Consistent marginals for the spin-1 Ising chain with single-ion anisotropy and a field along z

Each site n ∈ ℤ has a spin Sₙ of length 1 (ħ = 1), and

H = Σₙ [−SˣₙSˣₙ₊₁ + 2 (Sᶻₙ)² − 0.5 Sᶻₙ].

Bound the ground-state energy per site, e, by requiring a cluster's density matrix to look translation invariant.

Gaps and percentages come from the printed, rounded numbers, unless stated otherwise.

On S₁S₂S₃, sharing each term equally among its copies gives

K = −(1/2) (Sˣ₁Sˣ₂ + Sˣ₂Sˣ₃) + (2/3) [(Sᶻ₁)² + (Sᶻ₂)² + (Sᶻ₃)²] − (1/6) (Sᶻ₁ + Sᶻ₂ + Sᶻ₃),

whose translates add up to H. The sectors of K begin at −0.205 for even parity of the number of steps down from all spins up and −0.36785 for odd. So e ≥ −0.3679 (bounds are verified and rounded outwards). Averaged over translations, the true state has the same reduced density matrix (marginal) on S₁S₂ and S₂S₃, and minimizing ⟨K⟩ under that condition raises the bound to −0.3442. To see what matters, each row below requires one more operator to have the same mean on all its copies in the cluster. Each was picked for its gain and simplicity, from up to 13 tried at that step. Any last rows that gained almost nothing are left out.

operator | copies' means in the previous optimal density matrix | e ≥ | part of the full gain so far
(Sᶻₙ)² | 0.144, 0.209, 0.144 | −0.3465 | 90%
(Sˣₙ)² | 0.994, 0.999, 0.994 | −0.3448 | 97%

The multipliers of these conditions add terms that cancel between translates. Rounded, they give the certificate

K′ = −0.5 Sˣ₁Sˣ₂ − 0.5 Sˣ₂Sˣ₃ + 0.4 (Sᶻ₁)² + 1.2 (Sᶻ₂)² + 0.4 (Sᶻ₃)² − 0.2 Sᶻ₁ − 0.1 Sᶻ₂ − 0.2 Sᶻ₃ − 0.4 (Sˣ₁)² + 0.8 (Sˣ₂)² − 0.4 (Sˣ₃)².

The sectors of K′ begin at −0.232 for even parity and −0.34551 for odd. So e ≥ −0.3456. The last row's −0.3448 uses the multipliers before rounding, and the full −0.3442 uses all the conditions, in separate certificates.

On S₁…S₄, equal shares give −0.3459, and equal marginals on S₁S₂S₃ and S₂S₃S₄ give −0.3189.

operator | copies' means in the previous optimal density matrix | e ≥ | part of the full gain so far | lost if only this row is dropped (from unrounded values)
(Sᶻₙ)² | 0.135, 0.210, 0.210, 0.135 | −0.3268 | 71% | 97%
(Sᶻₙ)²(Sᶻₙ₊₁)² | 0.098, 0.064, 0.098 | −0.3217 | 90% | 21%
(Sˣₙ)² | 0.990, 0.998, 0.998, 0.990 | −0.3194 | 98% | 8%

Rounded, the multipliers of these conditions give

K″ = −0.35 Sˣ₁Sˣ₂ − 0.3 Sˣ₂Sˣ₃ − 0.35 Sˣ₃Sˣ₄ + 0.2 (Sᶻ₁)² + 0.8 (Sᶻ₂)² + 0.8 (Sᶻ₃)² + 0.2 (Sᶻ₄)² − 0.1 Sᶻ₁ − 0.15 Sᶻ₂ − 0.15 Sᶻ₃ − 0.1 Sᶻ₄ + 0.15 (Sᶻ₁)²(Sᶻ₂)² − 0.3 (Sᶻ₂)²(Sᶻ₃)² + 0.15 (Sᶻ₃)²(Sᶻ₄)² − 0.35 (Sˣ₁)² + 0.35 (Sˣ₂)² + 0.35 (Sˣ₃)² − 0.35 (Sˣ₄)².

The sectors of K″ begin at −0.3207 for even parity and −0.276 for odd. So e ≥ −0.3207. The last row's −0.3194 uses the multipliers before rounding, and the full −0.3189 uses all the conditions, in separate certificates.

Matrix-product states of bond dimension χ give e ≤ −0.288 (χ = 2 to 32). The best product state found has −0.2710, so the correlation energy is about 0.0170. The table's three lower bounds impose no condition, equal means for the terms of H, and equal marginals. The gap from the third to −0.288 is given relative to the correlation energy.

cluster | states | no condition | terms of H | marginals | gap | time
S₁S₂ | 9 | −0.423 | −0.423 | −0.423 | 794% | 0.3 s
S₁S₂S₃ | 27 | −0.3679 | −0.345 | −0.3442 | 331% | 0.04 s
S₁…S₄ | 81 | −0.3459 | −0.320 | −0.3189 | 182% | 0.07 s
S₁…S₅ | 243 | −0.334 | −0.308 | −0.308 | 118% | 2 s

Hence −0.308 ≤ e ≤ −0.288. The lower bound comes from the marginals on S₁…S₅, by a separate certificate that is not printed. On S₁…S₅, operators outside H add nothing to the digits of −0.308.

uncertified mean | optimum on 3 spins | on 5 | trial state
SˣₙSˣₙ₊₁ | 0.680 | 0.669 | 0.689
(Sᶻₙ)² | 0.179 | 0.194 | 0.217
Sᶻₙ | 0.045 | 0.055 | 0.067
(Sˣₙ)² | 0.997 | 0.996 | 0.994

The optimum has entropy under 0.01 bits on S₁S₂S₃ but 0.68 on S₁S₂, a drop that no translation-invariant state can have. On S₁…S₅ the drop is 0.71 bits.

With coefficient g on O = Sᶻₙ, equal marginals within S₁…S₄ and freshly optimized trial states with χ ≤ 16 give:

g | e ≥ | e ≤ | product state | gap | ⟨O⟩ at the optimum | in the trial state
−0.25 | −0.310 | −0.276 | −0.255 | 162% | 0.024 | 0.030
−0.5 | −0.3189 | −0.288 | −0.2710 | 182% | 0.051 | 0.067
−0.75 | −0.336 | −0.310 | −0.298 | 217% | 0.086 | 0.112
−1 | −0.3626 | −0.3452 | −0.3362 | 193% | 0.131 | 0.163
−1.5 | −0.4586 | −0.4548 | −0.4510 | 100% | 0.260 | 0.277